Two proposed lower bounds for masses 2, 1 and 4 and charges −1, −1/2 and 3

In the 3D continuum (ħ = 1), three particles with masses 2, 1 and 4 and charges −1, −1/2 and 3 have
H = p₁²/4 + p₂²/2 + p₃²/8 + 1/(2r₁₂) − 3/r₁₃ − 3/(2r₂₃).
E is the bottom of the spectrum at zero total momentum.
Test these claims.
(a) Particle 1 has at least −6, and screens particle 2's attraction from 3/2 to 1, so E ≥ −6 − 0.8·1²/2.
(b) With reduced masses 4/3 and 0.8, the cross term p₁·p₂ vanishes for s orbitals and the repulsion is positive, so E ≥ −6 − 0.9.

Final and intermediate bounds are rounded outwards (lower ones down, upper ones up), with their coefficients rounded in the safe direction and the masses around a fixed centre up. The gap comes from the printed bounds.

1. A trial state. Any state's mean energy bounds E from above. Put r₁₂ = x + y, r₁₃ = x + z, r₂₃ = y + z, with volume r₁₂r₁₃r₂₃ dx dy dz. For the weight exp(−αx − βy − γz), let Π = αβγ. In units of 1/Π³, the overlap (the integral of 1) is 2(α + β + γ)(αβ + αγ + βγ) − 4Π, and the integral of 1/r₁₂ is 2α²β² + (α + β + γ)Π. By parts, ψ = e^(−F) has ⟨p²⟩ = ⟨∇²F⟩/2. Take ψ = exp(−r₁₂/2 − 7r₁₃ − r₂₃).
ψ² has (α, β, γ) = (15, 3, 16), Π = 720 and overlap 2·34·333 − 4·720 = 19764. 1/r₁₂ gives 2·45² + 24480 = 28530, 1/r₁₃ gives 2·240² + 24480 = 139680 and 1/r₂₃ gives 2·48² + 24480 = 29088.
Then p₁² gives (1/2)·28530 + 7·139680 = 992025, p₂² gives (1/2)·28530 + 29088 = 43353 and p₃² gives 7·139680 + 29088 = 1006848. The kinetic energy is (1/4)·992025 + (1/2)·43353 + (1/8)·1006848 = 1582155/4 and the net attraction is −(1/2)·28530 + 3·139680 + (3/2)·29088 = 448407.
Multiplying the exponents by λ gives ⟨H⟩ ≤ 20.0131λ² − 22.6880λ. At λ ≈ 0.5668, E ≤ −22.6880²/(4·20.0131) ≤ −6.4301.

2. A bound that holds. Since p₃² = (p₁ + p₂)² = 0.58p₁² − 29p₂²/21 + (50/21)(0.42p₁ + p₂)², the kinetic energy is at least that of masses 1.56 and 1.53 around a fixed centre. Without 1/(2r₁₂) the ground state is exp(−4.68r₁₃ − 2.295r₂₃), at −7.02 − 1.72125 = −8.74125, and the next level is 1.2909375 higher. The bare ground state has ⟨r₁₂⟩ = 3/9.36 + 3/4.59 − (3·4.68² + 7·4.68·2.295 + 3·2.295²)/(2·6.975³) ≤ 0.7433, so by Cauchy–Schwarz 1/(2r₁₂) is at least (1/2)/0.7433 times its projector. That lifts this one state and leaves the next level where it is.
E ≥ −8.74125 + min((1/2)/0.7433, 1.2909375) ≥ −8.0686.

3. The claims.
(a) comes to −6.4, and is false: the trial state lies at least 0.0301 below it. By Newton's theorem 1/(2r₂₃) is the most that a spherical cloud can repel, so this is an upper bound.
(b) comes to −6.9, which the bounds here don't decide. The argument fails. The term (1/4)p₁·p₂ takes both signs, and a correlated state can make it negative.

Result: −8.0686 ≤ E ≤ −6.4301. The gap is 25.5% of the trial state's total binding, 6.4301.